Two-electron density-matrix bounds for the oxyallyl radical anion (C₃H₄O⁻) with C1–H2 and C3–H3 at 1.9 Å, (9e, 8o)

The model geometry is planar C2v, with these bond lengths in Å: C1–C2, C2–C3 1.44; C2–O 1.26; C1–H1, C3–H4 1.09; C1–H2, C3–H3 1.09. Angles: C3–C2–C1 113°, H1–C1–C2 120°, H2–C1–C2 122°. Dihedral: C3–C2–C1–H1 180°. From there C1–H2 and C3–H3 are set to 1.9 Å, the pieces moving rigidly. H is the Coulomb Hamiltonian of 9 electrons in the 8 natural orbitals of a ²A₂ CASSCF/6-31G solution, with 11 inner orbitals (7 a₁, 4 b₂) kept full. This finite model is defined by its integrals in double precision, and its lower bounds say nothing about the continuum.

Orbitals (C2v labels; main atomic weights):
1 (b₁): π(C2–O); O 2p 71%, C2 2p 28%
2 (b₁): π(C–C); C1/C3 2p 66%, C2 2p 18%
3 (a₁): σ(C1–H2, C3–H3); H2/H3 1s 57%, C1/C3 2p 34%
4 (b₂): σ(C1–H2, C3–H3); H2/H3 1s 51%, C1/C3 2p 36%
5 (a₂): nonbonding π; C1/C3 2p 99%
6 (a₁): σ*(C1–H2, C3–H3); C1/C3 2p 43%, H2/H3 1s 43%
7 (b₂): σ*(C1–H2, C3–H3); H2/H3 1s 48%, C1/C3 2p 36%
8 (b₁): π*(C–C, C–O); C2 2p 52%, C1/C3 2p 32%

The determinant Φ with occupations |22221000⟩ and unpaired spins up lies at −190.3263 hartree. E is H's lowest doublet eigenvalue, in millihartree (mEh) from there, and −E will be called the correlation energy. How closely does each positivity condition bound E, and what does it forbid?

Energy bounds are rounded outwards (lower ones down, upper ones up). The gaps and percentages that follow come from the printed numbers, and are rounded down where marked ≥.

⟨H⟩ is linear in the one- and two-electron density matrices (the moments), so its minimum under conditions that every state obeys is a lower bound, here certified in interval arithmetic. The minimizing moments are called the optimum. With annihilators a, occupations n = a†a and their total N, ⟨B†B⟩ ≥ 0 for any linear combination B of monomials aa (D), a†a† (Q) or a†a (G). For aaa (T1) or a†aa (T2), the three-electron terms cancel in ⟨B†B + BB†⟩ ≥ 0. With S_z = S = 1/2, the sum rules are ⟨X(N↑ − 5)⟩ = ⟨X(N↓ − 4)⟩ = ⟨XS₊⟩ = 0 for X = 1 or a†a. They fix 10 ↑↑, 20 ↑↓ and 6 ↓↓ electron pairs, and 3, 12 and 6 hole pairs. The 804 distinct moments fill blocks of these sizes.
operators | A₁ | A₂ | B₁ | B₂
D, Q, ΔS_z = 0 | 18 | 16 | 16 | 14
D, Q, ΔS_z = ±1 | 5 | 8 | 8 | 7
G, ΔS_z = 0 | 36 | 32 | 32 | 28
G, ΔS_z = ±1 | 18 | 16 | 16 | 14
T1, ΔS_z = ±1/2 | 56 | 58 | 54 | 56
T1, ΔS_z = ±3/2 | 14 | 17 | 11 | 14
T2, ΔS_z = ±1/2 | 184 | 182 | 186 | 184
T2, ΔS_z = ±3/2 | 56 | 58 | 54 | 56

H couples Φ by V = 169 mEh to a function with occupations |22111110⟩ that lies Δ = 901 above it, so those two alone reach about Δ/2 − √(V² + Δ²/4) = −31. Full CI (582 ²A₂ functions) gives a state Ψ with the leading weights |22221000⟩ 0.751, |22111110⟩ 0.064, |21221001⟩ 0.040, |22201020⟩ 0.020, |22201200⟩ 0.019, |22021200⟩ 0.015 and occupations 1.993, 1.903, 1.840, 1.801, 1.010, 0.186, 0.175, 0.093. Ψ proves E ≤ −156.567 and is numerically exact, so a lower bound's gap to that is its own slack. Among cheaper upper bounds, CISD (70 functions) gives −135, CISDT (245 functions) gives −144.9 and CISDTQ (457 functions) gives −155.53, with excitations counted by orbital occupations.

In the ladder, Pauli caps each spin orbital at one electron. An eigenvalue is the least value of a condition's mean square over B with coefficients of norm 1, and the last column has those below −10⁻⁵ of the next two conditions, at each optimum.
conditions | E ≥ | gap | gap over −E | seconds | eigenvalues
D | −3647 | 3490.433 | 2229% | 0.7 | Q −3.5, G −16
D+Pauli | −3021 | 2864.433 | 1830% | 0.7 | Q −1.0, G −5.2
DQ | −1086 | 929.433 | 594% | 1 | G −2.2, T1 −0.50
DG | −198.1 | 41.533 | 27% | 1.2 | Q −0.079, T1 −0.070
DQG | −172.33 | 15.763 | 10% | 1.5 | T1 −0.036, T2 −0.042
DQG+T1 | −162.73 | 6.163 | 3.9% | 2.1 | T2 −0.0092
DQG+T2 | −157.599 | 1.032 | 0.66% | 15 | T1 −0.00058
DQG+T1+T2 | −157.462 | 0.895 | 0.57% | 15 | –

D alone lets orbital 1 [π(C2–O)] hold 4.40 electrons, and Pauli closes 18% of the D gap.

The D+Pauli optimum violates Q, for example on orbitals 3, 4 [σ(C1–H2, C3–H3)]. For B = a†₃↑a†₄↑, B†B = (1−n₃↑)(1−n₄↑) = 1 − n₃↑ − n₄↑ + n₃↑n₄↑ has the mean 0.007 in Ψ, but −0.971 in that optimum. In all, Q closes 68% of the D+Pauli gap. Imposing this inequality alone gives E ≥ −3007, or 0.7% of the gain from Q. All of Q on these 2 orbitals gives E ≥ −2686, or 17% of that gain.

The DQ optimum violates G, for example on orbitals 3 [σ(C1–H2, C3–H3)] and 8 [π*(C–C, C–O)]. For B = a†₈↑a₃↓, B†B = n₃↓(1−n₈↑) = n₃↓ − n₃↓n₈↑ has the mean 0.860 in Ψ, but −0.508 in that optimum. In all, G closes 98% of the DQ gap. Imposing this inequality alone gains next to nothing. All of G on these 2 orbitals gains next to nothing.

The DG optimum violates Q, for example on orbitals 3, 4 [σ(C1–H2, C3–H3)] and 6, 7 [σ*(C1–H2, C3–H3)]. Take B₁ = a†₄↓a†₇↑ and B₂ = a†₃↓a†₆↑.
rounded mean of | Ψ | DG
B₁†B₁ = (1−n₄↓)(1−n₇↑) = 1 − n₄↓ − n₇↑ + n₄↓n₇↑ | 0.049 | 0.030
B₂†B₂ = (1−n₃↓)(1−n₆↑) = 1 − n₃↓ − n₆↑ + n₃↓n₆↑ | 0.035 | 0.000
B₁†B₂ = a₇↑a₄↓a†₃↓a†₆↑ = a†₃↓a†₆↑a₇↑a₄↓ | −0.037 | −0.051
In the last column B₂ has a mean square of about zero, which by Cauchy–Schwarz leaves no room for such a cross term. For B = B₁ + B₂, ⟨B†B⟩ = 0.030 + 0.000 − 2×0.051 = −0.072, against 0.010 in Ψ. In all, Q closes 62% of the DG gap. Imposing this 2×2 block alone gives E ≥ −197.8, or 1.2% of the gain from Q. All of Q on these 4 orbitals gives E ≥ −188.3, or 38% of that gain.

The DQG optimum violates T1, for example on orbitals 2 [π(C–C)] and 5 [nonbonding π]. For B = a₅↓a₅↑a₂↓ (braces are anticommutators), {B†, B} = n₂↓n₅↑n₅↓ + (1−n₂↓)(1−n₅↑)(1−n₅↓) = 1 − n₂↓ − n₅↑ − n₅↓ + n₂↓n₅↑ + n₂↓n₅↓ + n₅↑n₅↓ has the mean 0.005 in Ψ, but −0.013 in that optimum. In all, T1 closes 61% of the DQG gap. Imposing this inequality alone gives E ≥ −172.23, or 1.0% of the gain from T1. All of T1 on these 2 orbitals gives E ≥ −172.23, or 1.0% of that gain.

The DQG optimum violates T2, for example on orbitals 6, 7 [σ*(C1–H2, C3–H3)]. For B = a†₇↑a₇↓a₆↓, {B†, B} = n₆↓(1−n₇↑)n₇↓ + (1−n₆↓)n₇↑(1−n₇↓) = n₇↑ − n₆↓n₇↑ + n₆↓n₇↓ − n₇↑n₇↓ has the mean 0.018 in Ψ, but −0.013 in that optimum. In all, T2 closes 93% of the DQG gap. Imposing this inequality alone gives E ≥ −172.29, or 0.3% of the gain from T2. All of T2 on these 2 orbitals gives E ≥ −172.29, or 0.3% of that gain.

The DQG+T1 optimum violates T2, for example on orbitals 1 [π(C2–O)] and 4 [σ(C1–H2, C3–H3)]. For B = a†₁↑a₄↓a₁↓, {B†, B} = (1−n₁↑)n₁↓n₄↓ + n₁↑(1−n₁↓)(1−n₄↓) = n₁↑ − n₁↑n₁↓ − n₁↑n₄↓ + n₁↓n₄↓ has the mean 0.0001 in Ψ, but −0.0017 in that optimum. In all, T2 closes 85% of the DQG+T1 gap. Imposing this inequality alone gains next to nothing. All of T2 on these 2 orbitals gains next to nothing.

The optima's moments, here and above, are uncertified. In this selection, n with no arrow counts both spins, and S is an orbital's spin.
rounded mean of | Ψ | DQG+T1+T2 | DQG+T1 | DQG | DQ
n₁ | 1.993 | 1.993 | 1.988 | 1.977 | 1.517
n₂ | 1.903 | 1.899 | 1.888 | 1.836 | 1.076
n₃ | 1.840 | 1.840 | 1.843 | 1.846 | 1.360
n₄ | 1.801 | 1.797 | 1.786 | 1.780 | 1.034
n₅ | 1.010 | 1.011 | 1.011 | 1.014 | 1.006
n₆ | 0.186 | 0.189 | 0.214 | 0.268 | 1.021
n₇ | 0.175 | 0.177 | 0.178 | 0.186 | 1.002
n₈ | 0.093 | 0.094 | 0.092 | 0.093 | 0.983
a†₇↑a†₇↓a₄↓a₄↑ | −0.146 | −0.147 | −0.143 | −0.148 | 0.033
a†₆↑a†₆↓a₄↓a₄↑ | −0.140 | −0.139 | −0.144 | −0.139 | −0.036
a†₆↑a†₆↓a₃↓a₃↑ | −0.131 | −0.131 | −0.120 | −0.111 | 0.025
S₆·S₇ | −0.052 | −0.052 | −0.053 | −0.046 | 0.041
S₃·S₄ | −0.052 | −0.051 | −0.052 | −0.054 | 0.006

So −157.462 ≤ E ≤ −156.567. CISD provably holds at least 135/172.33 ≥ 78.3% of the correlation energy by DQG, and 135/157.462 ≥ 85.7% by DQG+T1+T2.